Consistent marginals for the spin-(1, ½) XYZ chain with a staggered field along z

Each cell n ∈ ℤ has spins aₙ and bₙ of lengths 1 and ½ (ħ = 1), and

H = Σₙ [−aˣₙbˣₙ − bˣₙaˣₙ₊₁ − 0.25 (aʸₙbʸₙ + bʸₙaʸₙ₊₁) + 0.5 (aᶻₙbᶻₙ + bᶻₙaᶻₙ₊₁) + 0.1 aᶻₙ − 0.1 bᶻₙ].

Bound the ground-state energy per cell, e, by requiring a cluster's density matrix to look translation invariant.

Gaps and percentages come from the printed, rounded numbers, unless stated otherwise.

On the consecutive sites a₁, b₁, a₂, b₂ (written a₁…b₂), sharing each term equally among its copies gives

K = −(1/2) (aˣ₁bˣ₁ + aˣ₂bˣ₂) − bˣ₁aˣ₂ − (1/8) (aʸ₁bʸ₁ + aʸ₂bʸ₂) − (1/4) bʸ₁aʸ₂ + (1/4) (aᶻ₁bᶻ₁ + aᶻ₂bᶻ₂) + (1/2) bᶻ₁aᶻ₂ + (1/20) (aᶻ₁ + aᶻ₂) − (1/20) (bᶻ₁ + bᶻ₂),

whose translates add up to H. The sectors of K begin at −1.12895 for even parity of the number of steps down from all spins up and −1.106 for odd. So e ≥ −1.1290 (bounds are verified and rounded outwards). Averaged over translations, the true state has the same reduced density matrix (marginal) on a₁b₁ and a₂b₂, and minimizing ⟨K⟩ under that condition raises the bound to −1.1000. To see what matters, each row below requires one more operator to have the same mean on all its copies in the cluster. Each was picked for its gain and simplicity, from up to 13 tried at that step.

operator | copies' means in the previous optimal density matrix | e ≥ | part of the full gain so far | lost if only this row is dropped (from unrounded values)
aʸₙbʸₙ | 0.07, 0.17 | −1.1167 | 42% | 2%
aˣₙbˣₙ | 0.399, 0.443 | −1.1120 | 59% | 25%
bᶻₙ | 0.10, 0.21 | −1.1033 | 89% | 21%
(aˣₙ)² | 0.936, 0.912 | −1.1021 | 93% | 11%
aᶻₙ | −0.348, −0.284 | −1.1001 | 99.7% | 7%

The multipliers of these conditions add terms that cancel between translates. Rounded, they give the certificate

K′ = −0.95 aˣ₁bˣ₁ − 0.05 aˣ₂bˣ₂ − bˣ₁aˣ₂ − 0.2 aʸ₁bʸ₁ − 0.05 aʸ₂bʸ₂ − 0.25 bʸ₁aʸ₂ + 0.25 aᶻ₁bᶻ₁ + 0.25 aᶻ₂bᶻ₂ + 0.5 bᶻ₁aᶻ₂ − 0.05 aᶻ₁ + 0.15 aᶻ₂ − 0.15 bᶻ₁ + 0.05 bᶻ₂ + 0.3 (aˣ₁)² − 0.3 (aˣ₂)².

The sectors of K′ begin at −1.10131 for even parity and −1.10118 for odd. So e ≥ −1.1014. The last row's −1.1001 uses the multipliers before rounding, and the full −1.1000 uses all the conditions, in separate certificates.

Matrix-product states of bond dimension χ give e ≤ −1.0849 (χ = 2) and −1.0853 (χ = 4 to 32). The best product state found has −1.0117, so the correlation energy is about 0.0736. The table's three lower bounds impose no condition, equal means for the terms of H, and equal marginals. The gap from the third to −1.0853 is given relative to the correlation energy.

best cluster tried of each length | states | no condition | terms of H | marginals | gap | time
a₁b₁a₂ | 18 | −1.116 | −1.116 | −1.116 | 42% | 0.03 s
a₁…b₂ | 36 | −1.1290 | −1.1033 | −1.1000 | 20% | 0.04 s
a₁…a₃ | 108 | −1.099 | −1.0927 | −1.0895 | 5.7% | 0.1 s
a₁…b₃ | 216 | −1.109 | −1.0889 | −1.0880 | 3.7% | 0.4 s
b₁…b₄ | 432 | −1.118 | −1.0876 | −1.0865 | 1.6% | 4 s

Hence −1.0865 ≤ e ≤ −1.0853. The lower bound comes from the marginals on b₁…b₄, by a separate certificate that is not printed. On b₁…b₄, operators outside H close 48% of the gap left at −1.0876.

uncertified mean (a selection) | optimum on 4 spins | on 7 | trial state
aˣₙbˣₙ | 0.425 | 0.443 | 0.447
bˣₙaˣₙ₊₁ | 0.425 | 0.443 | 0.447
aʸₙbʸₙ | 0.102 | 0.094 | 0.093
bʸₙaʸₙ₊₁ | 0.102 | 0.094 | 0.093
aᶻₙbᶻₙ | −0.155 | −0.121 | −0.114
bᶻₙaᶻₙ₊₁ | −0.155 | −0.121 | −0.114
aᶻₙ | −0.316 | −0.235 | −0.212
bᶻₙ | 0.113 | 0.092 | 0.086

The optimum has entropy under 0.01 bits on a₁…b₂ but 1.22 on a₁b₁, a drop that no translation-invariant state can have. On b₁…b₄ the drop is 0.38 bits.

With coefficient g on O = −aᶻₙ + bᶻₙ, equal marginals within a₁…b₃ and freshly optimized trial states with χ ≤ 16 give:

g | e ≥ | e ≤ | product state | gap | ⟨O⟩ at the optimum | in the trial state
−0.05 | −1.07519 | −1.07420 | −1.00292 | 1.4% | 0.170 | 0.148
−0.1 | −1.0880 | −1.0853 | −1.0117 | 3.7% | 0.345 | 0.298
−0.15 | −1.1099 | −1.1040 | −1.0262 | 7.6% | 0.530 | 0.453
−0.2 | −1.141 | −1.130 | −1.046 | 13% | 0.711 | 0.618
−0.3 | −1.228 | −1.213 | −1.104 | 14% | 0.993 | 1.044